15 electrons in a three-dimensional parabolic dot

N = 15 electrons have H = Σ½(pᵢ² + rᵢ²) + ΣV(rᵢⱼ) on ℝ³, in oscillator units, with V = 2/r for each of 105 pair distances r. This is Hooke's atom with ω = 1/4 in atomic units. E is the ground-state energy.

Bounds are rounded outwards (lower ones down, upper ones up), and the constants in the tangent and Onsager bounds in the safe direction. Gaps come from the printed numbers.

Filling shells gives 2 × 1.5 + 6 × 2.5 + 7 × 3.5 = 42.5 for V = 0, of which 41 is internal. Keeping fractions x of the internal kinetic energy and y of the trap leaves 41√(xy).

Tangent: convexity in r² gives 1/r ≥ 3/(2 × 3.4) − r²/(2 × 3.4³). Over 105 pairs that uses 15 × 2/3.4³ ≤ 0.76329 of the trap, so E ≥ 1.5 + 41√0.23671 + 315/3.4, at least 114.09.

Pairs: give them 0.5 of the kinetic energy and 0.88 of the trap, as 1p²/15 + 0.88r²/30 + 2/r each. Its levels are certified to be at least 1.0030 if even and 1.0161 if odd, and the Young diagram [2⁷,1] allows the most even pairs, (105 − 42)/2 = 31.5. So E ≥ 1.5 + 41√(0.5 × 0.12) + 31.5 × 1.0030 + 73.5 × 1.0161 ≥ 117.82. Giving them everything, as Hall and Post do, yields 117.37.

Onsager: centre a countercharge 15 on the centre of mass, ρ = 0, filling a ball of radius 3.4. Its potential is at least 22.5(1 − ρ²/34.68)/3.4, and its self-energy is 135/3.4. Spreading each electron in a ball of radius 3.4/∛15 costs at most 0.9∛15/3.4. As field energy is positive, ΣV + 0.763282 × ½Σρᵢ² ≥ 2 × (59.5588 − 9.7924) up to rounding, so E ≥ 1.5 + 41√0.236718 + 99.5328, at least 120.98.

From above, average the C(12, 7) determinants of least quanta at internal frequency Ω. By relative quanta q, with 1/r in units of √(Ω/2π):
q | pairs | ⟨1/r⟩ | product
0 | 2625/176 | 2 | 29.830
1 | 4755/88 | 4/3 | 72.045
2 | 615/44 | 7/6 | 16.307
3 | 1785/88 | 1 | 20.284
4 | 315/176 | 11/12 | 1.641
The sum is 140.107, so the energy is 1.5 + 20.5(Ω + 1/Ω) + 111.789√Ω, and Ω = 0.44 gives E ≤ 131.27.

Relative to the shift 131.27 − 42.5, the gaps are 19% for the tangent, 15% for pairs and 12% for Onsager, so 120.98 ≤ E ≤ 131.27.

For other N:
N | free | tangent point | tangent bound | radius | Onsager | Ω | upper
7 | 15.5 | 2.8 | 32.42 | 2.8 | 32.81 | 0.54 | 36.62
14 | 39 | 3.35 | 101.93 | 3.35 | 107.62 | 0.45 | 117.11
16 | 46 | 3.5 | 126.76 | 3.45 | 134.93 | 0.43 | 146.04
30 | 105 | 4.15 | 357.42 | 4.1 | 392.93 | 0.36 | 416.80